Temple's bound with a proved gap for a 12-site piece of the triangular lattice in the Hubbard model

The sites, with one orbital each, lie on a triangular grid:

   1       2
 3   4   5   6   7
       8   9  10
        11
          12

The 19 nearest-neighbour bonds are 3–4–5–6–7, 8–9–10, 11–12, 1–3, 1–4, 2–5, 2–6, 4–8, 5–8, 5–9, 6–9, 6–10, 7–10, 8–11 and 9–11. The Hamiltonian is H = −t Σ hᵢⱼ + U Σ nᵢ↑nᵢ↓, where hᵢⱼ = Σσ (c†ᵢσ cⱼσ + h.c.) hops along a bond. Here t = −1 and U = 2, so energies are in units of |t|.

With four electrons and total spin 0, this finite lattice model has 1,716 multiplets, with energies E₀ ≤ E₁ ≤ …. We bound E₀ from both sides, using only products of the Hamiltonian with vectors.

Bounds are rounded outwards: lower ones (including Temple's ρ) down, and upper ones (the mean energies) up. Differences and percentages come from the printed numbers.

Temple's inequality says that a state with mean energy m and variance σ² gives E₀ ≥ m − σ²/(ρ − m), provided that m < ρ ≤ E₁. It follows from ⟨(H − E₀)(H − ρ)⟩ ≥ 0. A Ritz value for E₁ is an upper bound, so it can't serve as ρ. But the repulsion is positive, so no level Eⱼ falls as U grows, and at U = 0 all are known. The one-electron levels are −2.1706, −1.8106, −1.7419, −1.2371, −1, −0.8478, −0.3162, 0.3574, 1.0408, 1.6479, 2.2555 and 3.8227. Listing their occupations from the lowest up, the free singlets begin:

level | occupations | energy
E₀ | 22 | −7.9624
E₁ | 211 | −7.8937
E₂ | 202 | −7.8250
E₃ | 121 | −7.5337
E₄ | 112 | −7.4650
E₅ | 2101 | −7.3889
E₆ | 2011 | −7.3202
E₇ | 21001 | −7.1518

The free E₁ gives ρ = −7.894, but at U = 2 the best trial state has m = −7.404155, which is above it. So start from E₇ ≥ −7.152 and raise U in steps, with the start and the steps planned from the numerical low spectrum up to the final U. Eⱼ ≥ x means that at most j levels lie below x, so finding i of them in a window under x leaves at most j − i below the window, there and at all larger U. Residuals verify each value to 10⁻⁴ (0.07 s in all, without the planning).

U | known | eigenvalues found below that | conclusion
0.35 | E₇ ≥ −7.152 | −7.1606 | E₆ ≥ −7.161
0.55 | E₆ ≥ −7.161 | −7.1767 | E₅ ≥ −7.177
0.7 | E₅ ≥ −7.177 | −7.1877, −7.2050 | E₃ ≥ −7.206
1.25 | E₃ ≥ −7.206 | −7.2266 | E₂ ≥ −7.227
1.65 | E₂ ≥ −7.227 | −7.2414 | E₁ ≥ −7.242

So ρ = −7.242 is valid at U = 2, whereas such a chain from E₅ or E₆ is estimated to end near −7.48 or −7.41. The trial states are Lanczos vectors grown from the free ground singlet, which has Σ⟨nᵢ↑nᵢ↓⟩ = 2×0.0002 + 0.0056 + 0.0219 + 0.1236 + 0.0605 + 0.0083 + 0.1205 + 0.1230 + 0.0081 + 0.0451 + 0.0033 = 0.5203, and so m ≈ −7.9624 + 2×0.5203. The tridiagonal matrix begins with −6.92, −1.31, 0.97, 1.27, 4.36 on its diagonal and 1.18, 3.58, 4.42, 5.05 beside it. Lehmann's bound is Temple's for the vector of the same Krylov space that makes it highest. Widths are shares of the 0.483 that m gains in all.

Lanczos steps | m ≥ E₀ | σ² | ρ − m | Temple | width | Lehmann | width
0 | −6.921 | 1.40 | −0.321 | no bound | – | no bound | –
1 | −7.161 | 0.506 | −0.081 | no bound | – | no bound | –
2 | −7.242 | 0.252 | 0.000 | no bound | – | no bound | –
3 | −7.288 | 0.205 | 0.046 | −11.8 | 934% | −9.95 | 551%
4 | −7.3165 | 0.136 | 0.0745 | −9.15 | 380% | −8.21 | 185%
6 | −7.360 | 0.0831 | 0.118 | −8.07 | 147% | −7.61 | 52%
8 | −7.386 | 0.0442 | 0.144 | −7.70 | 65% | −7.480 | 19%
10 | −7.3977 | 0.0170 | 0.1557 | −7.51 | 23% | −7.433 | 7.3%
12 | −7.4019 | 0.00547 | 0.1599 | −7.437 | 7.3% | −7.415 | 2.7%
15 | −7.4033 | 0.00110 | 0.1613 | −7.4102 | 1.4% | −7.4058 | 0.52%
20 | −7.40404 | 0.000290 | 0.16204 | −7.4059 | 0.39% | −7.40439 | 0.072%
25 | −7.404155 | 0.000015 | 0.162155 | −7.404248 | 0.019% | −7.404193 | 0.0079%

Taking E₀ ≈ −7.404155, after 10 steps the upper bound is off by 0.0065 and Temple's by 0.11. The inequality allows the admixed states to sit at ρ, 0.162 above E₀, while their typical excitation energy σ²/(m − E₀) is 0.0170/0.0065 ≈ 2.6. The numerical E₁ ≈ −7.153 in place of ρ would narrow Temple's last bracket by a factor of 1.55. Temple's last bound is −7.404248, and Lehmann's best gives −7.404193 ≤ E₀ ≤ −7.404155. This singlet is nondegenerate, with the next at least 0.162155 higher.